Bose–Hubbard model on the chain of linked squares at filling 1/2

Each site of the infinite chain of linked squares (rings ABAB, each joined to the next by a link between A sites) holds any number of bosons, n = b†b. An A site (1/2 of all) has 2 ring bonds and 1 link bond, and a B site has 2 ring bonds.
H = −Σ_ring K_ij − ½ Σ_link K_ij + Σ u_i, with K_ij = b_i†b_j + h.c. and u = (3/2)n(n − 1).
Bound e, the lowest energy per site at mean density ⟨n⟩ = 1/2.

Bounds and percentage ranges are rounded outwards (lower ends down, upper ends up). Gaps and other percentages come from the printed numbers.

Anderson's bound writes H as a sum of overlapping cluster Hamiltonians h, each at least its lowest level. A chemical potential handles the density: replacing u by v = u + 1.3n shifts e by 0.65. Each h conserves N = Σ n, so small N can be diagonalized (levels at or near the minimum are rounded down, to certified floors). For the tail of large N, h is bounded by a sum of one-site floors, since ±K_ij ≤ n_i + n_j.
A ring bond, from A to B, has h = −K₁₂ + 0.4v₁ + ½v₂. On |0, 2⟩, |1, 1⟩, |2, 0⟩ it is [2.8, −√2, 0; −√2, 1.17, −√2; 0, −√2, 2.24]. For N = 0…2 the lowest levels are 0, −0.4172, −0.275. For whole n the floor is 0.6n² − 1.08n ≥ n − 1.76 on A and 0.75n² − 1.1n ≥ n − 1.35 on B, so h ≥ N − 3.11, which is at least −0.11 from N = 3 on.
A link bond has h = −½K₁₂ + 0.2(v₁ + v₂). On |1, 1⟩, |2, 0⟩ (symmetrized) it is [0.52, −1; −1, 1.12]. For N = 0…2 the lowest levels are 0, −0.2401, −0.224. For whole n the floor is 0.3n² − 0.54n ≥ 0.3n − 0.54 on each end, so h ≥ 0.3N − 1.08, which is at least −0.18 from N = 3 on.
So e ≥ −0.65 − 0.4172 + 1/4 × (−0.2401) ≥ −1.128.

For the star of bonds around an A site, let h be 0.99u + 1.38n at the centre, plus the mean of u + 1.61n − 2K over its 2 ring neighbours, plus 0.01u + 0.23n − 0.25K for its link neighbour. For N = 0…4 the lowest levels are 0, −0.3918, −0.39, −0.281, −0.122, and none is below 0.077 from there to N = 11. For whole n the floor is 1.485n² − 2.355n ≥ 0.2n − 1.07 on the centre, 0.75n² − 0.945n ≥ 0.2n − 0.395 on each of 2 tips and 0.015n² − 0.035n ≥ 0.2n − 0.92 on one tip, so h ≥ 0.2N − 2.78, which is at least −0.38 from N = 12 on. The stars add up to H with u replaced by u + 1.61n, so e ≥ −0.805 + 1/2 × (−0.3918) ≥ −1.001.

Trial states bound e from above. The best Gutzwiller product of one-site states that was found has probabilities P(0), P(1), … ≈ 0.524, 0.417, 0.057, 0.002, <0.001, … with |⟨b⟩| = 0.71 on A, and 0.580, 0.379, 0.040, 0.001, <0.001, … with |⟨b⟩| = 0.65 on B. From its unrounded amplitudes, on-site energy 0.162 and hopping −1.049 give e ≤ −0.887. Products of clusters of 2 sites, holding 1/2 of the ring bonds, give −0.900. Matrix-product states of bond dimension 2, 4, 8 and 12 give −0.934, −0.943, −0.944 and −0.944.

In the table, a cluster's bonds first have equal weights within a class, each with its share of its ends. Then each u, n and bond gets its own weight. The chemical potential is optimized for every entry. Sectors up to the listed N (lower for a row's smaller clusters) are certified one by one, on symmetric states, which hold the lowest level by Perron–Frobenius. A double star is a bond and every bond that touches it. 'With all neighbours' adds every adjacent site, and all bonds among them. A ball of radius 2 has the sites within two steps of one, and their bonds. An asterisk means that the tail's floor is reached, so a higher N could do better. Gaps from the reweighted bounds to −0.944 are relative to T = 1.06, the size of the hopping energy in the matrix-product state.
clusters | sites | N ≤ | states in the largest sector | e ≥ (equal) | e ≥ (reweighted) | gap | seconds
bonds | 2, 2 | 24 | 25 | −1.127 | −1.126 | 17% | 0.3
stars | 4, 3 | 12 | 252 | −1.004 | −1.000* | 5.3% | 1
4-rings + link bonds | 4, 2 | 6 | 30 | −1.014 | −1.010 | 6.2% | 0.1
double stars | 5, 6 | 9 | 495 | −0.980 | −0.973 | 2.7% | 1
bonds with all neighbours | 5, 6 | 9 | 364 | −0.977 | −0.970 | 2.5% | 0.7
4-rings with all neighbours | 6 | 13 | 2520 | −0.968 | −0.966 | 2.1% | 1
balls of radius 2 | 7, 6 | 12 | 6594 | −0.969 | −0.962 | 1.7% | 3

Once averaged over the lattice's symmetries, a state has the same ⟨n⟩, ⟨u⟩ and ⟨K⟩ throughout each class, and reweighting exploits that. The optimum of the equally weighted balls of radius 2 has these uncertified averages (leaving out a cluster whose bonds' best weights are nearly 0, where any missing share lies):
part | averages | its best share of the class's u or K
α: 1 A site of degree 3 | ⟨n⟩ = 0.53, ⟨u⟩ = 0.126 | 0.53
β: 2 B sites of degree 2 | ⟨n⟩ = 0.47, ⟨u⟩ = 0.082 | 0.80
γ: 1 A site of degree 3 | ⟨n⟩ = 0.55, ⟨u⟩ = 0.128 | 0.28
δ: 1 A site of degree 2 | ⟨n⟩ = 0.55, ⟨u⟩ = 0.120 | 0.17
ε: 2 B sites of degree 1 | ⟨n⟩ = 0.46, ⟨u⟩ = 0.072 | 0.18
2 ring bonds α–β | ⟨K⟩ = 0.94 | 0.52
1 link bond α–γ | ⟨K⟩ = 0.83 | 0.98
2 ring bonds β–δ | ⟨K⟩ = 0.97 | 0.26
2 ring bonds γ–ε | ⟨K⟩ = 0.97 | 0.20
After reweighting, ⟨u⟩ = 0.134 on A sites, ⟨u⟩ = 0.083 on B sites, ⟨K⟩ = 0.95 on ring bonds and ⟨K⟩ = 0.93 on link bonds. Leaving the weights of n, of u or of the bonds unoptimized gives −0.966, −0.966 or −0.968. With all weights free, also making equivalent sites agree on every P(n) up to n = 4 gives −0.961. Thus −0.961 ≤ e ≤ −0.944, and the Gutzwiller bound is too high by 5.3% to 7.0% of T.

With the hopping scaled by s, using reweighted balls of radius 2:
s | e ≥ | Gutzwiller e ≤ | its largest |⟨b⟩|
1/4 | −0.205 | −0.168 | 0.60
1/2 | −0.443 | −0.385 | 0.66
3/4 | −0.697 | −0.629 | 0.69
5/4 | −1.231 | −1.152 | 0.72
3/2 | −1.504 | −1.422 | 0.72
2 | −2.056 | −1.969 | 0.73
As e is concave in s, the true hopping energy at s = 1 is at least (−2.056 + 0.944)/1 = −1.112 and at most (−0.944 + 0.443)/0.5 = −1.002.